H₂⁺ at a bond length of 5 in a trap: a lower bound from the local energy, built term by term

An electron moves around two fixed nuclei on the z axis: A, of charge 1, at z = −2.5, and B, of charge 1, at z = 2.5. Its distances are a from A, b from B and r from the origin. A harmonic trap of frequency 0.25 is centred on the origin. E is the ground-state energy. In atomic units, without the constant Coulomb energy between A and B,
  H = −∇²/2 + V, with V = −1/a − 1/b + r²/32.
A large variational calculation gives E ≈ −0.514351 (computed). The task is to prove a lower bound without a basis set.

Use the prolate spheroidal coordinates λ = (a + b)/5 and μ = (a − b)/5, and let p = λ² − μ², so that λ ≥ 1, −1 ≤ μ ≤ 1 and V = 25(−1 + λ² + μ²)/128 − 4λ/(5p). The lowest state is unique and has no nodes, so it is a function of λ and μ that is even in μ. With Δ = ∇²,
  |∇λ|² = 4(λ² − 1)/(25p), |∇μ|² = 4(1 − μ²)/(25p), ∇λ·∇μ = 0, Δλ = 8λ/(25p), Δμ = −8μ/(25p).

The local energy of φ = exp(−S) is
  W = Hφ/φ = V + ΔS/2 − |∇S|²/2.
For any state ψ of this form, integration by parts gives ⟨ψ|H − W|ψ⟩ = ∫|∇ψ − ψ∇φ/φ|²/2 ≥ 0, so E ≥ inf W (Barta's inequality). Here S must be finite inside the region. It may have cusps, but no kink across a surface, which would add a delta function to W. W is concave in the coefficients of S, so optimizing them is a convex problem with one constraint for each configuration, and only a few constraints are active. Adding a multiple of f to S changes W at the rate Δf/2 − ∇S·∇f. It can raise the best bound by at most its coefficient times the sum of these rates, weighted by the active constraints' Lagrange multipliers. Limits are for ε → 0⁺. Where W diverges, the constraint is that its leading coefficient is not negative, and the rates are those of that coefficient. The rates use the printed coefficients. Multipliers and optimized values are only computed. The multipliers add up to 1, apart from those where W diverges, and negligible ones are left out. “Proved” means that W ≥ the bound, with its denominators cleared, was verified rigorously for all configurations by Bernstein subdivision. Proved bounds are rounded down, and the gaps and their percentages come from the bounds and E as printed.

Start with S = αλ, for which
  W = −2α²(λ² − 1)/(25p) + 25(−1 + λ² + μ²)/128 + 4(α − 5)λ/(25p).
With α = 5, E ≥ −1.81 is proved, which leaves a gap of 1.3 to the computed E.
At the optimum, the active constraint is:
  (1) λ = 1.104, μ = 1 (on the axis, 0.26 from B): multiplier 1
Constraint (1) lies on μ = 1, where
  W = −2α²/25 + 25λ²/128 + 4(α − 5)λ/(25(λ² − 1)).

Each new term comes from a scan of simple ones, with constants sized from the variational wave function. Every candidate in turn is added, with all the coefficients roughly optimized, and one is picked by how much of the gap it closes, with a penalty for a long Δf. The other candidates shown are sampled afterwards, favouring those that gain, but leaving out any that beat it or nearly tie. Pairs of the candidates shown are tried too, though some may be skipped. A pair is kept only if it looks clearly better than those tried that include the term picked and have no tiny coefficient. The search also tries dropping a term that it added earlier, or changing any constant in it. These tries are reported only when they are adopted.

Round 1. About 40 candidates are tried for a term βf, including these:
  f = μ⁶, Δf = 24(5μ⁴ − 7μ⁶)/(25p).
  f = μ², Δf = 8(1 − 3μ²)/(25p).
  f = ln(1 + μ²), Δf = (8(1 − 3μ²)/(1 + μ²) + 16(μ⁴ − μ²)/(1 + μ²)²)/(25p).
  f = μ²/(1 + μ²), Δf = (8(1 − 3μ²)/(1 + μ²) + 8(7μ⁴ − 5μ²)/(1 + μ²)² + 32(μ⁴ − μ⁶)/(1 + μ²)³)/(25p).
  f = ln(λ² + μ²), Δf = 8(2 + λ² + μ²)/(25(λ² + μ²)²).
  f = ln(3 − μ²), Δf = (8(3μ² − 1)/(3 − μ²) + 16(μ⁴ − μ²)/(3 − μ²)²)/(25p).
  f = 1/(3 + λ + μ) + 1/(3 + λ − μ), Δf = (8(μ − λ)/(3 + λ + μ)² + 8(λ² − μ²)/(3 + λ + μ)³ − 8(λ + μ)/(3 + λ − μ)² + 8(λ² − μ²)/(3 + λ − μ)³)/(25p).
With all the coefficients optimized again:
  f | rate at (1) | best β | bound
  μ⁶ | −4.4 | −0.39 | −0.83
  μ² | −1.5 | −1.1 | −0.58
  ln(1 + μ²) | −0.73 | −1.9 | −0.62
  μ²/(1 + μ²) | −0.37 | −3.2 | −0.78
  ln(λ² + μ²) | −0.66 | −1.8 | −0.81
  ln(3 − μ²) | 0.73 | 2.4 | −0.63
  1/(3 + λ + μ) + 1/(3 + λ − μ) | −0.042 | −39 | −0.72
Keep μ², so that S = αλ + βμ².
With β = −1.1 and α = 3.1, E ≥ −0.581 is proved, which leaves a gap of 0.067.
At the optimum, the active constraint is:
  (1) λ = 1.171, μ = 0.81 (0.90 from B): multiplier 1

Round 2. About 40 candidates are tried for a term γf, including these:
  f = ln(1 + λ² − μ²), Δf = (16(λ² − μ² − λ⁴ + μ⁴)/(1 + λ² − μ²)² − 8(2 − 3λ² − 3μ²)/(1 + λ² − μ²))/(25p).
  f = μ²/λ, Δf = 8(1/λ − μ²/λ³ − 3μ²/λ)/(25p).
  f = λ², Δf = 8(3λ² − 1)/(25p).
  f = ln(0.5 + λ²μ²), Δf = −16(2λ²μ² − 1)/(25(1 + 2λ²μ²)²).
  f = μ⁴, Δf = 16(3μ² − 5μ⁴)/(25p).
  f = 1/(3 + λ + μ) + 1/(3 + λ − μ).
One more from the sample is left out, because its weighted sum of rates is unreliable.
With all the coefficients optimized again:
  f | rate at (1) | best γ | bound
  ln(1 + λ² − μ²) | −0.060 | −0.22 | −0.568
  μ²/λ | 0.036 | 0.37 | −0.568
  λ² | 0.094 | 0.55 | −0.535
  ln(0.5 + λ²μ²) | −0.098 | −0.14 | −0.565
  μ⁴ | 0.21 | 0.11 | −0.562
  1/(3 + λ + μ) + 1/(3 + λ − μ) | 0.0028 | 11 | −0.551
Keep λ², so that S = αλ + βμ² + γλ².
With γ = 0.55, β = −1.03 and α = 1.96, E ≥ −0.536 is proved, which leaves a gap of 0.022.
At the optimum, the active constraints are:
  (1) λ = 1.314, μ = 0.81 (1.3 from B): multiplier 0.72
  (2) λ = 1, μ = 0.8 (between A and B, 0.50 from B): W = −0.2048β² + 4α/9 − 92β/225 + 8γ/9 − 151/72, multiplier 0.28
Constraint (2) lies on λ = 1, where
  W = 4β/25 + (625 − 1024β²)μ²/3200 + 4(α + 2γ − 5)/(25(1 − μ²)) − 8βμ²/(25(1 − μ²)).

Round 3. About 30 candidates are tried for a term δf, including these:
  f = ln(0.2 + μ²), Δf = (8(1 − 3μ²)/(0.2 + μ²) + 16(μ⁴ − μ²)/(0.2 + μ²)²)/(25p).
  f = λμ⁴, Δf = 24λ(2μ² − 3μ⁴)/(25p).
  f = 1/(0.5 + λ + μ) + 1/(0.5 + λ − μ), Δf = (8(μ − λ)/(0.5 + λ + μ)² + 8(λ² − μ²)/(0.5 + λ + μ)³ − 8(λ + μ)/(0.5 + λ − μ)² + 8(λ² − μ²)/(0.5 + λ − μ)³)/(25p).
  f = ln(0.5 + λ²μ²).
  f = ln(1 + μ²).
  f = ln(λ² + μ²).
With all the coefficients optimized again:
  f | rates at (1), (2) | weighted sum | best δ | bound
  ln(0.2 + μ²) | −0.099, −0.27 | −0.15 | −0.071 | −0.5246
  λμ⁴ | 0.093, 0.61 | 0.24 | 0.036 | −0.5282
  1/(0.5 + λ + μ) + 1/(0.5 + λ − μ) | 0.33, −0.68 | 0.047 | 0.015 | −0.5346
  ln(0.5 + λ²μ²) | −0.28, 0.35 | −0.10 | −0.047 | −0.5305
  ln(1 + μ²) | −0.028, −0.068 | −0.039 | −0.49 | −0.5158
  ln(λ² + μ²) | −0.226, 0.474 | −0.03 | −0.15 | −0.5323
Keep ln(1 + μ²), so that S = αλ + βμ² + γλ² + δ ln(1 + μ²).
With δ = −0.493, γ = 0.56, β = −0.747 and α = 1.896, E ≥ −0.51588 is proved, which leaves a gap of 0.0015.
At the optimum, the active constraints are:
  (1) λ = 1.317, μ = 0.85 (1.2 from B): multiplier 0.59
  (2) λ = 1, μ = 0 (between A and B, in the midplane): W = 4α/25 + 4β/25 + 8γ/25 + 4δ/25 − 4/5, multiplier 0.31
  (3) λ = 1, μ = 0.85 (between A and B, 0.38 from B): multiplier 0.1

Round 4. About 25 candidates are tried for a term ηf, including these:
  f = ln(1.5 − μ²), Δf = (8(3μ² − 1)/(1.5 − μ²) + 16(μ⁴ − μ²)/(1.5 − μ²)²)/(25p).
  f = 1/λ, Δf = −8/(25λ³p).
  f = λμ², Δf = 8(λ − 2λμ²)/(25p).
  f = 1/(0.5 + λ + μ) + 1/(0.5 + λ − μ).
With all the coefficients optimized again:
  f | rates at (1), (2), (3) | weighted sum | best η | bound
  ln(1.5 − μ²) | −0.036, −0.11, −0.13 | −0.068 | −0.0031 | −0.51568
  1/λ | 0.156, −0.16, −0.577 | −0.015 | −0.062 | −0.51507
  λμ² | −0.20, 0.16, 0.22 | −0.046 | no gain (meaning under about 1% of what is left to gain)
  1/(0.5 + λ + μ) + 1/(0.5 + λ − μ) | 0.35, −0.047, −1.3 | 0.062 | no gain
Keep 1/λ, so that S = αλ + βμ² + γλ² + δ ln(1 + μ²) + η/λ.
With η = −0.06, δ = −0.49, γ = 0.605, β = −0.7472 and α = 1.7492, E ≥ −0.51509 is proved, which leaves a gap of 0.00074.
At the optimum, the active constraints are:
  (1) λ = 1.08, μ = 0 (in the midplane): multiplier 0.36
  (2) λ = 1.081, μ = 0.85 (0.58 from B): multiplier 0.32
  (3) λ = 1.455, μ = 0.85 (1.5 from B): multiplier 0.32
Constraint (1) lies on μ = 0, where
  W = 4η(λ² − 1)/(25λ⁵) − 4η/(25λ³) + 4γ(λ² − 1)/(25λ²) + 4(β + δ)/(25λ²) + 4(α − 5)/(25λ) + 25(λ² − 1)/128 + 8γ/25 − 2(η/λ² − α − 2γλ)²(λ² − 1)/(25λ²).

Round 5. About 25 candidates are tried for a term ζf, including these:
  f = μ⁴.
  f = ln(0.3 + λ² − μ²), Δf = (16(λ² − μ² − λ⁴ + μ⁴)/(0.3 + λ² − μ²)² − 8(2 − 3λ² − 3μ²)/(0.3 + λ² − μ²))/(25p).
  f = μ²/(0.5 + μ²), Δf = (8(1 − 3μ²)/(0.5 + μ²) + 8(7μ⁴ − 5μ²)/(0.5 + μ²)² + 32(μ⁴ − μ⁶)/(0.5 + μ²)³)/(25p).
  f = λμ².
  f = 1/(0.5 + λ + μ) + 1/(0.5 + λ − μ).
  f = ln(0.2 + μ²).
  f = μ⁶.
With all the coefficients optimized again:
  f | rates at (1), (2), (3) | weighted sum | best ζ | bound
  μ⁴ | 0, 0.11, 0.036 | 0.047 | 0.0077 | −0.51479
  ln(0.3 + λ² − μ²) | 0.011, 0.31, −0.60 | −0.089 | no gain
  μ²/(0.5 + μ²) | 0.27, −0.12, −0.038 | 0.047 | 0.011 | −0.51461
  λμ² | 0.15, 0.012, −0.26 | −0.025 | no gain
  1/(0.5 + λ + μ) + 1/(0.5 + λ − μ) | 0.019, −0.21, 0.37 | 0.058 | no gain
  ln(0.2 + μ²) | 0.69, −0.30, −0.096 | 0.12 | 0.0050 | −0.51467
  μ⁶ | 0, 0.43, 0.14 | 0.18 | 0.0018 | −0.51484
Keep μ²/(0.5 + μ²), so that S = αλ + βμ² + γλ² + δ ln(1 + μ²) + η/λ + ζμ²/(0.5 + μ²).
With ζ = 0.011, η = −0.06, δ = −0.5206, γ = 0.605, β = −0.73364 and α = 1.74831, E ≥ −0.51462 is proved, which leaves a gap of 0.00027.

In all, S = 1.74831λ − 0.73364μ² + 0.605λ² − 0.5206 ln(1 + μ²) − 0.06/λ + 0.011μ²/(0.5 + μ²)
gives E ≥ −0.51462. The gap is 0.021% of the first one. Optimized, all the terms give −0.51461, and leaving out one that was added earlier would give:
  without μ²: −0.548
  without λ²: −0.5276
  without ln(1 + μ²): −0.5230
  without 1/λ: −0.51536